Frustrating spins 1/2 on a pentagonal prism

All 10 sites have spin s = 1/2. H = Σ J Sᵢ·Sⱼ over 15 bonds:
J = 4 on 1–2, 1–5, 2–3, 3–4, 6–7, 7–8, 8–9, 9–10
J = 3 on 1–6, 2–7, 3–8, 4–9
J = x on 4–5, 5–10, 6–10
As x rises from 0, bound the first point x* at which the ground state's total spin changes.

Bounds are rounded outwards (lower ones down, upper ones up), and the intercepts and slopes of the states' lines are rounded up. Percentages come from the printed bounds.

Write H = A + xB. For x ≤ 0, Lieb–Mattis applies to the sublattices {1,3,7,9} and {2,4,5,6,8,10}, of spins 4×1/2 = 2 and 6×1/2 = 3, so S = 1. Let E be the lowest energy with S = 1, and F that of the other 5 sectors. Certified diagonalization (<0.1 s) gives, at x = 0:
S | multiplets | energy ≥ | slope ⟨B⟩ ≤
0 | 42 | −16.466 | −0.946
1 | 90 | −17.604 | 0.447
2 | 75 | −13.323 | 0.586
3 | 35 | −7.292 | 0.691
4 | 9 | 0.893 | 0.736
The one sector left out has energy ≥ 10.999.

Split B into solvable pieces, with S(…) summing spins:
  0.5 S₅·S(4,10) ≥ −0.5×(1/2)×(1 + 1) = −0.5; likewise S₁₀·S(5,6)
  0.5 S₄·S₅ ≥ −0.5×(1/2)×(1/2 + 1) = −0.375; likewise S₆·S₁₀
Pairs in several pieces get their full J: 2×0.5 = 1 on 4–5, 5–10 (and pairs equivalent by symmetry). So B ≥ −2×0.5 − 2×0.375 = −1.75. By Weyl, F ≥ −16.466 − 1.75x while E's state at x = 0 gives E ≤ −17.603 + 0.447x, so x* ≥ 1.137/2.197 ≥ 0.517.

E and F are concave, so they lie above their chords and below their states' lines ⟨A⟩ + x⟨B⟩. The spin holds while one of E's lines is under F's chords, and has changed once one of F's lines is under E's chords. A coarse scan first finds the spin changed at x = 1.5, so start there.
x = 1.5: E ≥ −17.078 with line −17.419 + 0.228x, and F ≥ −17.957 (S = 0) with line −16.41 − 1.03x.
  −17.603 + 0.447x minus F's chord is −1.137 at 0 and 1.0245 at 1.5, so x* ≥ 1.5×1.137/2.1615 ≥ 0.789.
  −16.41 − 1.03x minus E's chord is 1.194 at 0 and −0.877 at 1.5, so x* ≤ 1.5×1.194/2.071 ≤ 0.865.
x = 0.83: E ≥ −17.272 with line −17.558 + 0.346x, and F ≥ −17.276 (S = 0) with line −16.444 − 1x.
  −17.558 + 0.346x minus F's chord is −1.092 at 0 and 0.00518 at 0.83, so x* ≥ 0.83×1.092/1.09718 ≥ 0.8260.
  −16.444 − 1x minus E's chord is 1.16 at 0 and −0.002 at 0.83, so x* ≤ 0.83×1.16/1.162 ≤ 0.8286.
x = 0.827: E ≥ −17.273 with line −17.5589 + 0.3459x, and F ≥ −17.2726 (S = 0) with line −16.4449 − 1.0007x.
  [0, 0.827] is safe: at worst, at 0.827, −17.2728 < −17.2726.
  −17.5589 + 0.3459x minus F's chord is −0.0002407 at 0.827 and 0.004197 at 0.83, so x* ≥ 0.827 + 0.003×0.0002407/0.0044377 ≥ 0.8271.
  −16.4449 − 1.0007x minus E's chord is 0.0005211 at 0.827 and −0.003481 at 0.83, so x* ≤ 0.827 + 0.003×0.0005211/0.0040021 ≤ 0.8274.

So 0.8271 ≤ x* ≤ 0.8274. The width is 0.036% of the lower end, and Weyl's bound reached 63% of that end. To first order in x, S = 0 would cross at (−16.466 + 17.604)/(0.447 + 0.946) ≈ 0.817. Classical spins start to cant near 0.532. Further diagonalization finds a ground state with S = 0 at x = 0.83, 1.5, 3, 4.5, 6, 9 and 15; S = 1 at x = 30.